Lattice gas on the breathing kagome lattice, with V₁, V₂, V₄ and W

The infinite breathing kagome lattice has sites (0,0), (2,0), (0,2), repeated with periods (5,0) and (0,5), with metric R² = x² + xy + y². Each site has an occupation n = 0 or 1, and H = Σ V nᵢnⱼ + Σ W nᵢnⱼnₖ, counting each pair once, with couplings labelled by symmetry class. W acts on every image of the equilateral triangle (0,0), (2,0), (0,2) (1/3 per site).

class | R² | example | pairs per site
1 | 4 | (0,0) to (2,0) | 1
2 | 9 | (−3,0) to (0,0) | 1
4 | 25 | (0,0) to (5,0) | 2

Bound the least energy per site E₀ at each density θ from 0 to 1, for (V₁, V₂, V₄, W) = (−6, 3, 2, −1), (8, 6, 4, −3), (5, 2, 4, 1), (20, 2, 5, −9) and (20, 2, 3, −2).

With spatial averages θ = ⟨n⟩, P = ⟨nᵢnⱼ⟩ and T = ⟨nᵢnⱼnₖ⟩, the energy per site is E = V₁P₁ + V₂P₂ + 2V₄P₄ + (1/3)WT. An inequality that holds in every state of a small cluster can be averaged over all the cluster's symmetry images. That makes it a linear constraint on these moments in any configuration, periodic or not. Below, a, b, c, … are the values on a cluster's sites, in order, and brackets give the classes of their pairs. Coexisting domains of two structures attain the chord between their points (θ, E). Kanamori's method proves a chord to be E₀ by writing E minus the chord as a sum of nonnegative terms.

For (−6, 3, 2, −1), E = −6P₁ + 3P₂ + 4P₄ − (1/3)T. A search of periodic cells suggests these structures, with moments (θ, P₁, P₂, P₄, T):
I: the empty lattice; (0, 0, 0, 0, 0); E = 0
II: particles only where x − y ≡ 0, 2, 13 mod 15 (9-site cell); (1/3, 1/3, 0, 0, 1/3); E = −19/9
III: vacancies only where x − y ≡ 0, 2, 13 mod 15 (9-site cell); (2/3, 2/3, 1/3, 1/3, 2/3); E = −17/9
IV: the full lattice; (1, 1, 1, 1, 1); E = 2/3

On the straight row a (−3,0), b (0,0), c (2,0) [bc in class 1; ab in 2; ac in 4], the integer N = a−b+c has ⟨N⟩ = θ and ⟨N²⟩ = 3θ − 2P₁ − 2P₂ + 2P₄, so N(N−1) ≥ 0 gives L₁ = θ − P₁ − P₂ + P₄ ≥ 0.
On the sites of L₁, (a+b−c)(a+b−c−1) ≥ 0 gives L₂ = θ − P₁ + P₂ − P₄ ≥ 0.
On the equilateral triangle a (0,0), b (2,0), c (0,2) [all pairs in class 1; abc in T], ⟨ab(1−c) + ac(1−b) + bc(1−a)⟩ = 3P₁ − 3T, so L₃ = P₁ − T ≥ 0.
Chord I–II is exact, as E + (19/3)θ = (31/6)L₁ + (7/6)L₂ + (1/3)L₃ + 7P₂ ≥ 0.
On (0,−3), (−3,0), (0,0) [all pairs in class 2], (a+b+c−1)(a+b+c−2) ≥ 0 gives L₄ = 1 − 3θ + 3P₂ ≥ 0.
Chord II–III is exact, as E − ((2/3)θ − 7/3) = (31/6)L₁ + (7/6)L₂ + (1/3)L₃ + (7/3)L₄ ≥ 0.
On (−3,0), (0,0) [in class 2], L₅ = ⟨(1−a)(1−b)⟩ = 1 − 2θ + P₂ ≥ 0.
Chord III–IV is exact, as E − ((23/3)θ − 7) = (31/6)L₁ + (7/6)L₂ + (1/3)L₃ + 7L₅ ≥ 0.

So at chemical potential μ the ground state has θ = 1/3 for −19/3 < μ < 2/3 and θ = 2/3 for 2/3 < μ < 23/3. A linear program at fixed θ also bounds E₀, starting from the range that the one-site moment leaves each term alone (Fréchet's inequalities). At the θ of II and III these already give E₀ ≥ −19/9 and −17/9, which they attain. The L add nothing there.

For (8, 6, 4, −3), E = 8P₁ + 6P₂ + 8P₄ − T. The candidates are:
I: θ = 0, E = 0
V: particles only where x − y ≡ 0, 7, 8 mod 15 (9-site cell); (1/3, 0, 0, 0, 0); E = 0
VI: particles only at (0,0), (2,0), (0,2), (5,2), (2,5), (5,5), with periods (10,0), (0,10) (12-site cell); (1/2, 1/4, 1/4, 0, 1/4); E = 13/4
VII: vacancies only where x − y ≡ 0, 7, 8 mod 15 (9-site cell); (2/3, 1/3, 1/3, 1/3, 0); E = 22/3
IV: θ = 1, E = 21

Chord I–V is exact, as E = L₃ + 7P₁ + 6P₂ + 8P₄ ≥ 0.
On the sites of L₁, (a+b+c−1)(a+b+c−2) ≥ 0 gives L₆ = 1 − 3θ + P₁ + P₂ + P₄ ≥ 0.
On the sites of L₃, L₇ = ⟨(1−a)(1−b)(1−c)⟩ = 1 − 3θ + 3P₁ − T ≥ 0.
Chord V–VI is exact, as E − ((39/2)θ − 13/2) = (1/2)L₃ + 6L₆ + (1/2)L₇ + 2P₄ ≥ 0.
On (0,0), (5,0) [in class 4], L₈ = ⟨(1−a)(1−b)⟩ = 1 − 2θ + P₄ ≥ 0.
On a (0,−3), b (−3,0), c (0,0), d (2,0), e (0,2), add these lines, whose means follow the arrows:
  −(d + e) − 2(a + b + c) → −8θ
  cd + ce → 2P₁
  ab + ac + bc → 3P₂
  ae + bd → 2P₄
  −cde → −T
Over 2⁵ states the least sum is −3, so L₉ = 3 − 8θ + 2P₁ + 3P₂ + 2P₄ − T ≥ 0.
Chord VI–VII is exact, as E − ((49/2)θ − 9) = (21/4)L₆ + (3/4)L₇ + (9/4)L₈ + (1/4)L₉ ≥ 0.
On (0,0), (2,0) [in class 1], L₁₀ = ⟨(1−a)(1−b)⟩ = 1 − 2θ + P₁ ≥ 0.
Chord VII–IV is exact, as E − (41θ − 20) = 6L₅ + L₇ + 8L₈ + 5L₁₀ ≥ 0.
So θ = 1/3 for 0 < μ < 39/2, θ = 1/2 for 39/2 < μ < 49/2 and θ = 2/3 for 49/2 < μ < 41.

For (5, 2, 4, 1), E = 5P₁ + 2P₂ + 8P₄ + (1/3)T. The candidates are:
I: θ = 0, E = 0
V: θ = 1/3, E = 0
VIII: particles only at (−3,0), (0,0), (0,2), (5,2), (−3,5), (5,5), with periods (10,0), (0,10) (12-site cell); (1/2, 1/4, 1/4, 0, 0); E = 7/4
VII: θ = 2/3, E = 5
IV: θ = 1, E = 46/3

Chord I–V is exact, as E = 5P₁ + 2P₂ + 8P₄ + (1/3)T ≥ 0.
On a (0,0), b (2,0), c (5,0), d (7,0), e (0,2), f (0,5), g (0,7), add:
  −3(c + d + f + g) − 6a − 9(b + e) → −36θ
  6be + 3(ab + ae + cd + fg) → 18P₁
  3(bc + ef) → 6P₂
  5(bd + eg) + 3(ac + af) → 16P₄
  2(bg + de) − 2(cg + df) → 0, in a further class 5, with R² = 39
  ad + ag − 2dg → 0, in a further class 6′, with R² = 49
Over 2⁷ states the least sum is −12, so L₁₁ = 6 − 18θ + 9P₁ + 3P₂ + 8P₄ ≥ 0.
Chord V–VIII is exact, as E − ((21/2)θ − 7/2) = (1/2)L₆ + (1/2)L₁₁ + (7/2)P₄ + (1/3)T ≥ 0.
On a (0,0), b (2,0), c (5,0), d (7,0), e (0,2), f (5,2), g (0,7), add:
  −(e + f) − 3(a + d) − 4(b + c) → −16θ
  2(ab + cd) + be + cf → 6P₁
  2bc → 2P₂
  2(ac + bd) + eg + fg → 6P₄
  2ad − (ag + dg) → 0, in class 6′
Over 2⁷ states the least sum is −6, so L₁₂ = 3 − 8θ + 3P₁ + P₂ + 3P₄ ≥ 0.
Chord VIII–VII is exact, as E − ((39/2)θ − 8) = (1/2)L₆ + 3L₈ + (3/2)L₁₂ + (1/3)T ≥ 0.
On the sites of L₃, ⟨a(1−b)(1−c) + b(1−a)(1−c) + c(1−a)(1−b)⟩ = 3θ − 6P₁ + 3T, so L₁₃ = θ − 2P₁ + T ≥ 0.
Chord VII–IV is exact, as E − (31θ − 47/3) = 2L₅ + 8L₈ + (17/3)L₁₀ + (1/3)L₁₃ ≥ 0.
So θ = 1/3 for 0 < μ < 21/2, θ = 1/2 for 21/2 < μ < 39/2 and θ = 2/3 for 39/2 < μ < 31. At θ = 1/2 the linear program's bound, with Fréchet's inequalities always kept, drops from 7/4 to 47/27 without L₆. No other single L matters there.

For (20, 2, 5, −9), E = 20P₁ + 2P₂ + 10P₄ − 3T. The candidates are:
I: θ = 0, E = 0
V: θ = 1/3, E = 0
IX: particles only at (0,−3), (5,−3), (−3,0), (0,0), (−3,5), with periods (10,0), (0,10) (12-site cell); (5/12, 1/12, 1/4, 0, 0); E = 13/6
VI: θ = 1/2, E = 19/4
X: vacancies only at (0,−3), (5,−3), (−3,0), (0,0), (−3,5), with periods (10,0), (0,10) (12-site cell); (7/12, 1/4, 5/12, 1/6, 0); E = 15/2
VII: θ = 2/3, E = 32/3
IV: θ = 1, E = 29

Chord I–V is exact, as E = 3L₃ + 17P₁ + 2P₂ + 10P₄ ≥ 0.
Chord V–IX is exact, as E − (26θ − 26/3) = (14/3)L₇ + (2/3)L₁₁ + (14/3)P₄ + (5/3)T ≥ 0.
On a (0,−3), b (−3,0), c (2,0), d (0,2) [cd in 1; ab in 2; bc, da in 4], one of a = b, b ≠ c, c ≠ d, d ≠ a must fail. Their failure rates obey (2θ − 2P₂) + 2(1 − 2θ + 2P₄) + (1 − 2θ + 2P₁) ≥ 1, or L₁₄ = 1 − 2θ + P₁ − P₂ + 2P₄ ≥ 0.
On a (0,0), b (2,0), c (5,0), d (7,0), e (0,2), f (5,2), g (0,5), k (2,5), l (0,7), add:
  −2(a + b + c + d + e + f + g + k + l) → −18θ
  ab + ae + be + cd + cf + df + gk + gl + kl → 9P₁
  bc + eg + fk → 3P₂
  ac + ag + bd + dk + el + fl → 6P₄
Over 2⁹ states the least sum is −6, so L₁₅ = 2 − 6θ + 3P₁ + P₂ + 2P₄ ≥ 0.
Chord IX–VI is exact, as E − (31θ − 43/4) = 3L₇ + (5/4)L₁₄ + (13/4)L₁₅ + P₄ ≥ 0.
Chord VI–X is exact, as E − (33θ − 47/4) = 3L₇ + L₈ + (5/4)L₁₄ + (13/4)L₁₅ ≥ 0.
Chord X–VII is exact, as E − (38θ − 44/3) = (14/3)L₇ + 6L₈ + 2L₁₅ + (5/3)T ≥ 0.
Chord VII–IV is exact, as E − (55θ − 26) = 2L₅ + 3L₇ + 10L₈ + 11L₁₀ ≥ 0.
So θ = 1/3 for 0 < μ < 26, θ = 5/12 for 26 < μ < 31, θ = 1/2 for 31 < μ < 33, θ = 7/12 for 33 < μ < 38 and θ = 2/3 for 38 < μ < 55.

For (20, 2, 3, −2), E = 20P₁ + 2P₂ + 6P₄ − (2/3)T. The candidates are:
I: θ = 0, E = 0
V: θ = 1/3, E = 0
IX: θ = 5/12, E = 13/6
X: θ = 7/12, E = 41/6
VII: θ = 2/3, E = 28/3
IV: θ = 1, E = 82/3

Chord I–V is exact, as E = (2/3)L₃ + (58/3)P₁ + 2P₂ + 6P₄ ≥ 0.
Chord V–IX is exact, as E − (26θ − 26/3) = (14/3)L₇ + 2L₁₅ + 2P₄ + 4T ≥ 0.
Chord IX–X is exact, as E − (28θ − 19/2) = 4L₇ + (1/2)L₁₄ + (5/2)L₁₅ + (10/3)T ≥ 0.
Chord X–VII is exact, as E − (30θ − 32/3) = (14/3)L₇ + 2L₈ + 2L₁₅ + 4T ≥ 0.
Chord VII–IV is exact, as E − (54θ − 80/3) = 2L₅ + (2/3)L₇ + 6L₈ + 18L₁₀ ≥ 0.
So θ = 1/3 for 0 < μ < 26, θ = 5/12 for 26 < μ < 28, θ = 7/12 for 28 < μ < 30 and θ = 2/3 for 30 < μ < 54.

The searches whose results were kept took 1 s.